Using the spin of an open shell in a 2-RDM bound: 7 electrons in 6 orbitals of the radical cation of formamidine with its N3–H7 bond stretched to 1.15 Å

CH₄N₂⁺, the radical cation of formamidine (SMILES NC=N, with its heavy atoms numbered from the left), with its N3–H7 bond stretched from 1.01 to 1.15 Å. Bond lengths in Å: N1–C 1.31; C–N3 1.25. We keep 7 electrons in 6 atom-centred combinations of ROHF/def2-SVP orbitals of the doublet, and freeze the other 16. They are 1 = p(C), 2 = p(N3), 3 = sp(N3→H7), 4 = s(H7), 5 = p(N1), 6 = p′(N3).

H = Σ h_pq E_pq + ½ Σ (pq|rs)(E_pq E_rs − δ_qr E_ps), where E_pq = a_p†a_q + b_p†b_q, and a and b annihilate up and down electrons. Our bounds are for this finite model, defined by these rounded integrals, with h_pq = h_qp, (pq|rs) = (qp|rs) = (rs|pq) and all others zero. Repulsion integrals under 3 were replaced by their mean field. All energies are in millihartree.
h11 = −2598, h22 = −3488, h33 = −3841, h44 = −2520, h55 = −2351, h66 = −3433, h12 = −133, h13 = 27, h14 = −7, h15 = −112, h16 = 11, h23 = −43, h24 = −37, h25 = −15, h26 = −6, h34 = −339, h35 = −5, h36 = −27, h46 = 7, h56 = −2
(11|11) = 650, (11|22) = 361, (11|33) = 324, (11|44) = 221, (11|55) = 349, (11|66) = 353, (22|22) = 725, (22|33) = 693, (22|44) = 380, (22|55) = 219, (22|66) = 618, (33|33) = 930, (33|44) = 499, (33|55) = 199, (33|66) = 658, (44|44) = 767, (44|55) = 150, (44|66) = 358, (55|55) = 697, (55|66) = 230, (66|66) = 683
(12|12) = 7, (13|13) = 3, (15|15) = 6, (23|23) = 80, (24|24) = 5, (26|26) = 40, (34|34) = 14, (36|36) = 71, (46|46) = 6
(11|12) = −7, (11|15) = −9, (11|23) = −10, (11|36) = −16, (11|46) = 5, (22|12) = −6, (22|15) = −9, (22|23) = 24, (22|24) = 4, (22|25) = 10, (22|26) = 4, (22|34) = −11, (22|36) = −5, (22|46) = 10, (33|12) = −12, (33|13) = 10, (33|15) = −9, (33|16) = 6, (33|25) = 10, (33|26) = −12, (33|36) = −10, (44|13) = 3, (44|15) = −4, (44|23) = 11, (44|24) = −5, (44|26) = −6, (44|34) = 17, (44|36) = −14, (44|46) = −24, (55|12) = −9, (55|15) = −6, (55|23) = −4, (55|25) = 10, (55|36) = −5, (55|46) = 5, (66|12) = −5, (66|13) = 3, (66|15) = −7, (66|25) = 8, (66|26) = 4, (66|34) = −12, (66|36) = 22, (66|46) = 15
(12|23) = −6, (13|23) = −7, (13|36) = 3, (23|24) = 4, (23|26) = 11, (23|36) = −6, (26|36) = 6, (34|46) = −4, (36|46) = 3

How cheaply can we narrow the window on the energy E of the lowest doublet, and how much comes from its spin alone? The variational 2-RDM (two-electron reduced density matrix) lower bound, or bootstrap, is a semidefinite program. Its unknowns are the one- and two-body moments (expectation values), and it minimizes ⟨H⟩ under conditions that the true state meets. The moments that it finds, the minimizer, need not be those of any state. They can be taken real, and averaged over spin rotations. For an open shell, averaging over rotations makes the program smaller but the bound weaker. We start with the sum rules ⟨N⟩ = 7, ⟨E_pq N⟩ = 7⟨E_pq⟩ and ⟨S²⟩ = ¾, and with ⟨O†O⟩ ≥ 0 for every O that removes two electrons (the P condition), adds two (Q) or moves one (G). Our plan from the start is to take the state with Sz = S in place of the average over rotations. In the first step we compare that with some cheap conditions, and then we set a target for the gap. At each later step we try further conditions, going on to larger ones, up to a limit, if none gains much. We shortlist them by their results, and from that list keep the cheapest that meets the target, or else the cheapest that gains at least nine tenths as much as the best.

For orbital 1, say, α1 = a1†a1, β1 = b1†b1, α1′ = 1 − α1, n1 = E11, q1 = n1 − 1, S1 is its spin, and s1 projects on single occupation. A configuration lists the number of electrons in each orbital. The upper bound comes from a trial state, here the lowest doublet eigenvector, at −14342.792. Its main configurations, with their weights rounded down, are 021121 17.1%, 111121 14.2%, 112021 13.7%, 121111 12.9%, 022021 12.7%, 122011 8.7%. Numbers are computed in floating point unless they are called proved. Proved bounds are rounded outwards. Unproved energies and gains can be off by 1 in their last digit, as we round them so that they add up. Working uses the printed numbers, an expectation value given without working uses the unrounded moments, and a 0 may be a small number rounded.

Step 1. P, Q and G give −14351.805, which leaves a gap of 9.013. We show a few of the moments, rounded, in units of 10⁻⁴. We mostly pick ones that differ a lot from the trial state's, or that a test below depends on.
moment | meaning | trial state | minimizer
q6 | excess electrons in p′(N3) | −151 | 263
s6 | p′(N3) singly occupied | 9805 | 9421
S1·S6 | spin correlation of p(C) and p′(N3) | −228 | −382
S3·S4 | spin correlation of sp(N3→H7) and s(H7) | −3741 | −3837
S3·S6 | spin correlation of sp(N3→H7) and p′(N3) | 221 | 373
E62 | an electron from p(N3) to p′(N3) | 368 | 577
E32² | a pair from p(N3) to sp(N3→H7) | −61 | −184
Against the trial state, the minimizer changes the terms of H that move no electrons by −12.45. Among the others, it saves most on moving a pair from p(N3) to sp(N3→H7) (−0.98), then an electron from p(N3) to p′(N3) (−0.65), then an electron from s(H7) to p′(N3) (−0.61).

In this step we search separately for inequalities that involve the total spin, and reserve up to two numbered tests for them, even if other kinds of test promise more. To find the other numbered tests, we scan thousands of simple inequalities and equations at the minimizer, and pick a few that it breaks, favouring short ones with a large estimated gain. For contrast, we sometimes add one that it meets.

(1) Let T = S3 + S4, the spin of sp(N3→H7) and s(H7), and R = S − T. They must couple to spin ½, so T·S = ½(S² + T² − R²) is 0 if T² = 0, and otherwise has these ranges: T² = ¾, −¼ to ¾; T² = 2, −½ to 1. So T² − T·S ≥ 0.
⟨T·R⟩ = ⟨S1·S3 + S2·S3 + S3·S5 + S3·S6 + S1·S4 + S2·S4 + S4·S5 + S4·S6⟩ = −168 + 165 + (−64) + 373 + 102 + (−187) + 61 + (−328) = −46
With T·S = T² + T·R, ⟨T² − T·S⟩ = ⟨−T·R⟩ = 46, so it holds. The trial state gives 129.

Erdahl's T1 condition is ⟨O†O + OO†⟩ ≥ 0 for any sum O of products of three annihilators. The three-body terms cancel.
(2) This tests the amplitude for moving an electron from p(C) to s(H7) with the T1 operators u = a3a4b6, v = a1a3b6 and w = b3a4a6, writing (u,v) for ⟨u†v + vu†⟩.
(u,u) = ⟨α3α4β6 + α3′α4′β6′⟩ = ⟨¼ + ¼ q3q4 + ¼ q3q6 + ¼ q4q6 + ⅓ S3·S4 − ⅓ S3·S6 − ⅓ S4·S6⟩ = 2500 + ¼(−4572) + ¼(−31) + ¼(−145) + ⅓(−3837) − ⅓(373) − ⅓(−328) = 19
(v,v) = ⟨α1α3β6 + α1′α3′β6′⟩ = ⟨¼ + ¼ q1q3 + ¼ q1q6 + ¼ q3q6 + ⅓ S1·S3 − ⅓ S1·S6 − ⅓ S3·S6⟩ = 2500 + ¼(−594) + ¼(25) + ¼(−31) + ⅓(−168) − ⅓(−382) − ⅓(373) = 2297
(w,w) = ⟨β3α4α6 + β3′α4′α6′⟩ = ⟨¼ + ¼ q3q4 + ¼ q3q6 + ¼ q4q6 − ⅓ S3·S4 − ⅓ S3·S6 + ⅓ S4·S6⟩ = 2500 + ¼(−4572) + ¼(−31) + ¼(−145) − ⅓(−3837) − ⅓(373) + ⅓(−328) ≈ 2358
(u,v) = ⟨a4†a1 − a4†a1α3 − a4†a1β6⟩ = ⟨−⅙ E41q3 − ⅓ E41q6 + ⅙ E31E43 − ⅙ E61E46⟩ = −⅙(453) − ⅓(−24) + ⅙(−1053) − ⅙(23) ≈ −247
(u,w) = ⟨−a3†b6†b3a6⟩ = ⟨⅔ S3·S6⟩ = ⅔(373) ≈ 249
(v,w) = 0
For O = 10u + v − w, (O,O) = 100(19) + 2297 + 2358 + 20(−247) − 20(249) − 2(0) = −3365, which is impossible. The trial state gives 1229.

T2 is like T1, but for products of a creator followed by two annihilators. Braces limit O to some orbitals. Three sets in braces give the orbitals for each of O's three factors. We can ask that a few orbitals have a positive reduced density matrix, with only the electron numbers and spins that the other orbitals can complete. Its higher moments are new unknowns, shared with any other condition on those orbitals.
A condition's cost is its number of Lagrange multipliers: one for an equation or inequality, and r(r + 1)/2 for each spin block with r rows, which makes 2034 for P, Q and G. Its least eigenvalue is that of its matrix at the current minimizer, in the moments' units, with a row for each distinct product of operators. Its gain is the rise in the bound when we add it and solve again. A density matrix has a row for each allowed state. Higher moments are chosen to make the least eigenvalue as large as possible, even where kept conditions share them.
Instead of averaging over rotations, we can take the member |ψ⟩ of the multiplet with Sz = S. Its up and down moments are then separate unknowns, the sum rules say that N↑ − 4, N↓ − 3 and S₊ = Σ a_p†b_p annihilate it, and each block has one change in Sz instead of one spin.
To search for good orbitals for a type of condition, we estimate the gains of many choices, solve with up to three of the most promising, and list the best. Other candidates may just take the orbitals of a numbered test. In all we solve with 14 conditions, and list 7.
condition | cost | least eigenvalue | gain
density matrix of {1,2,5} | 104 | −5.4 | 1.271
T1 on {1,2,3,5} | 220 | −59 | 1.417
T1 on {1,3,4,6} | 220 | −70 | 0.708
T1 on {1,2}{1,5}{2,3,5,6} | 281 | −64 | 1.709
density matrix of {1,3,4,6} | 846 | −2.2 | 2.576
T2 on {1,2,3,4,5}†{1,2,5}{1,2,5} | 1155 | −63 | 0.775
P, Q and G for Sz = S | 5772 | – | 5.127
Taking Sz = S gains most in this table, but we put a low cap on the others' cost. Adding all of T1 instead would gain 5.630 at a cost of 2695. As planned, we take Sz = S from now on, and the gap falls to 3.886. We set a target of 0.3.

Step 2.
moment | meaning | trial state | minimizer
q6 | excess electrons in p′(N3) | −151 | 13
q1q2 | excess electrons in p(C) times excess electrons in p(N3) | −3333 | −3234
α2 − β2 | spin density of p(N3) | 453 | 566
α6 − β6 | spin density of p′(N3) | 9741 | 9557
E32² | a pair from p(N3) to sp(N3→H7) | −61 | −142

(3) In a doublet, the spins of sp(N3→H7) and s(H7) are correlated equally along every axis, since 3 S3z S4z − S3·S4 has spin 2, which can't couple ½ to ½.
⟨3 S3z S4z − S3·S4⟩ = ⟨½ α3α4 − ½ β3α4 − ½ α3β4 + a3†b4†b3a4 + ½ β3β4⟩ = ½(196) − ½(2517) − ½(2749) + 2515 + ½(30) = −5, which is impossible.

(4) This tests the amplitude for moving an electron from p(C) to p(N3) with the T2 operators u = a2†b1b5, v = a1†b1b5 and w = a2†b1b2.
(u,u) = ⟨β1α2′β5 + β1′α2β5′⟩ = ⟨β1 − β1α2 − β1β5′ + α2β5′⟩ = 137
(v,v) = ⟨α1′β1β5 + α1β1′β5′⟩ = ⟨β1 − α1β1 + α1β5′ − β1β5′⟩ = 1746
(w,w) = ⟨β1α2′β2 + β1′α2β2′⟩ = ⟨α2 − β1α2 + β1β2 − α2β2⟩ = 470
(u,v) = ⟨−a2†a1β1 + a2†a1β5′⟩ = −534
(u,w) = ⟨b2†b5β1 − b2†b5α2⟩ = −267
(v,w) = ⟨−a1†b2†b5a2⟩ = 787
For O = 5u + v + w, (O,O) = 25(137) + 1746 + 470 + 10(−534) + 10(−267) + 2(787) = −795, which is impossible. The trial state gives 469.

T2′ extends T2 by letting each of its two squares add its own single annihilators, on any of the same orbitals, to O. Spin-resolved P, Q and G count only the part of O|ψ⟩ whose spin equals its Sz = M ≥ 0. With O′ = [S₊, O] and O″ = [S₊, O′], its squared norm is ⟨O†O⟩ − ⟨O′†O′⟩/(2M + 2) + ⟨O″†O″⟩/(2(2M + 2)(2M + 3)). The quadrupole sum rules say that all two-body operators of spin 2 have zero expectation in a doublet.
We solve with 13 conditions, and list 9.
condition | cost | least eigenvalue | gain
T1 on {1,2,5} | 92 | −43 | 0.475
quadrupole sum rules | 120 | – | 0.431
T2 on {1,2}†{1}{2,5} | 176 | −30 | 0.112
T2 on {1,2}†{1}{5,6} | 176 | −30 | 0.137
density matrix of {1,2,5} | 218 | – | 0.701
spin-resolved Q | 786 | −16 | 0.121
spin-resolved P | 786 | −7.8 | 0.016
T2′ on {1,2,3}†{1}{5,6} | 854 | −34 | 0.195
spin-resolved G | 3294 | −34 | 0.575
We keep the density matrix of {1,2,5}, and the gap falls to 3.185.

Step 3.
moment | meaning | trial state | minimizer
q6 | excess electrons in p′(N3) | −151 | −31
s6 | p′(N3) singly occupied | 9805 | 9697
α2 − β2 | spin density of p(N3) | 453 | 561
α6 − β6 | spin density of p′(N3) | 9741 | 9606
E32² | a pair from p(N3) to sp(N3→H7) | −61 | −147

(5) In a doublet, the spins of p(N3) and sp(N3→H7) are correlated equally along every axis, since S2·S3 − 3 S2z S3z has spin 2, which can't couple ½ to ½.
⟨S2·S3 − 3 S2z S3z⟩ = ⟨−½ α2α3 + ½ β2α3 + ½ α2β3 − a2†b3†b2a3 − ½ β2β3⟩ = −½(5604) + ½(5079) + ½(5178) − (−87) − ½(4907) = −40, which is impossible.

We solve with 20 conditions, and list 12. From a long list like this one we also drop some at random, but never the best of all.
condition | cost | least eigenvalue | gain
quadrupole sum rules | 120 | – | 0.365
density matrix of {2,3,4} | 218 | – | 0.325
T1 on {2,4}{3,4}{4,6} | 260 | −12 | 0.177
T1 on {2,3,4,6} | 620 | −18 | 0.531
spin-resolved Q | 786 | −9.7 | 0.090
spin-resolved P | 786 | −27 | 0.024
density matrices of {1,3,4}, {1,5,6}, {2,3,4} and {3,4,6} | 872 | – | 0.652
T2′ on {3,6}†{3,4}{2,4,6} | 1750 | −11 | 0.126
T1 on {1,2,3,4,6} | 2660 | −26 | 1.148
spin-resolved G | 3294 | −43 | 0.463
T1 on {1,4,5}{1,2,4,5}{2,3,4,5,6} | 4694 | −40 | 1.622
T2 on {1,3,4,5}†{3,4}{2,3,4,5} | 5112 | −28 | 0.138
We keep T1 on {1,4,5}{1,2,4,5}{2,3,4,5,6}, and the gap falls to 1.563.

Step 4.
moment | meaning | trial state | minimizer
q6 | excess electrons in p′(N3) | −151 | −90
α4 − β4 | spin density of s(H7) | −156 | −218
α6 − β6 | spin density of p′(N3) | 9741 | 9673
S4·S6 | spin correlation of s(H7) and p′(N3) | −229 | −279
E32² | a pair from p(N3) to sp(N3→H7) | −61 | −80
Against the trial state, the minimizer changes the terms of H that move no electrons by −2.60. Among the others, it saves most on moving a pair from p(N3) to sp(N3→H7) (−0.15), then an electron from p(N3) to p′(N3) (−0.14), then an electron from p(C) to sp(N3→H7) (−0.09).

We solve with 13 conditions, and list 10.
condition | cost | least eigenvalue | gain
quadrupole sum rules | 120 | – | 0.100
density matrix of {2,3,4} | 218 | – | 0.122
spin-resolved Q | 786 | −4.4 | 0.033
spin-resolved P | 786 | −3.0 | 0.008
T1 on {2,4}{1,3,4,6}{2,3,4,6} | 1650 | −14 | 0.208
T1 on {1,2,3,4,6} | 2660 | −15 | 0.293
spin-resolved G | 3294 | −14 | 0.152
T2 on {1,2,3,4,5,6}†{1,3,4}{1,3,4} | 5598 | −8.7 | 0.089
all of T1 | 8610 | −16 | 0.579
T2 on {1,2,3,4,5,6}†{3,4}{2,3,4,6} | 11436 | −17 | 0.393
We keep all of T1, and the gap falls to 0.984.

Step 5.
moment | meaning | trial state | minimizer
q6 | excess electrons in p′(N3) | −151 | −111
s6 | p′(N3) singly occupied | 9805 | 9770
α5 − β5 | spin density of p(N1) | −118 | −87
α6 − β6 | spin density of p′(N3) | 9741 | 9700
E62 | an electron from p(N3) to p′(N3) | 368 | 396

(6) In a doublet, the spins of p(C) and p(N1) are correlated equally along every axis, since S1·S5 − 3 S1z S5z has spin 2, which can't couple ½ to ½.
⟨S1·S5 − 3 S1z S5z⟩ = ⟨½ α1α5′ − ½ β1α5′ − ½ α1β5′ − a1†b5†b1a5 + ½ β1β5′⟩ = ½(1836) − ½(602) − ½(531) − 1218 + ½(1729) = −2, which is impossible.

We solve with 9 conditions, and list 8.
condition | cost | least eigenvalue | gain
quadrupole sum rules | 120 | – | 0.060
density matrix of {2,3,4} | 218 | – | 0.053
spin-resolved Q | 786 | −3.3 | 0.016
spin-resolved P | 786 | −0.19 | 0.001
density matrices of {1,2,3}, {1,2,4}, {1,2,6} and {2,3,4} | 872 | – | 0.061
spin-resolved G | 3294 | −5.4 | 0.052
T2′ on {1,2,5}†{1,2,3,4}{1,2,3,4,5} | 13586 | −9.6 | 0.148
T2′ on {1,2,3,5}†{1,2,4,5}{1,2,4,5,6} | 23692 | −18 | 0.447
We keep T2′ on {1,2,3,5}†{1,2,4,5}{1,2,4,5,6}, and the gap falls to 0.537.

Step 6. The unit is now 10⁻⁵.
moment | meaning | trial state | minimizer
q6 | excess electrons in p′(N3) | −1507 | −1263
α5 − β5 | spin density of p(N1) | −1182 | −936
α6 − β6 | spin density of p′(N3) | 97406 | 97138
S2·S3 | spin correlation of p(N3) and sp(N3→H7) | 1110 | 1239
E32 | an electron from p(N3) to sp(N3→H7) | 572 | 593

(7) In a doublet, the spins of s(H7) and p′(N3) are correlated equally along every axis, since 3 S4z S6z − S4·S6 has spin 2, which can't couple ½ to ½.
⟨3 S4z S6z − S4·S6⟩ = ⟨½ α4α6 − ½ β4α6 − ½ α4β6 + a4†b6†b4a6 + ½ β4β6⟩ = ½(30229) − ½(33356) − ½(370) + 1603 + ½(224) = −33.5, which is impossible.

We solve with 9 conditions, and list 8.
condition | cost | least eigenvalue | gain
quadrupole sum rules | 120 | – | 0.061
density matrix of {1,2,4} | 218 | – | 0.000
spin-resolved Q | 786 | −20 | 0.015
spin-resolved P | 786 | −1.3 | 0.000
spin-resolved G | 3294 | −26 | 0.020
T2′ on {1,2,5}†{1,2,3,4}{1,2,3,4,5} | 13586 | −18 | 0.005
T2 on {1,2,3,4,5} | 33350 | −46 | 0.102
all of T2 | 102132 | −92 | 0.503
The last addition has cut the gain of T2′ on {1,2,5}†{1,2,3,4}{1,2,3,4,5} from 0.148 to 0.005. We keep all of T2, and the gap falls to 0.034.

That meets the target. All three spin-resolved conditions and the quadrupole sum rules, in place of our additions, would leave 2.948. Leaving out each addition in turn would lose 0.000, 0.000, 0.000, 0.000 and 0.503. So T2′ on {1,2,3,5}†{1,2,4,5}{1,2,4,5,6}, the costliest that the target can spare, could now be dropped, which would save 23692 and leave a gap of 0.034. For comparison, P, Q and G for Sz = S would leave 1.065 with all of T1 at a cost of 8610, or 0.034 with all of T2′ at a cost of 109632.

For the conditions that we kept, the Lagrange multipliers write H as a constant plus terms with nonnegative expectation values (a sum-of-squares certificate, too long to print). Rounding them and the trial state, checking in exact arithmetic and rounding the result outwards proves −14342.827 ≤ E ≤ −14342.791.
Evaluating the certificate in the trial state shows where the remaining gap is, rounded so as to add up: 0.001 in Q, 0.008 in G and 0.025 in all of T2. The other conditions have under 0.001 each.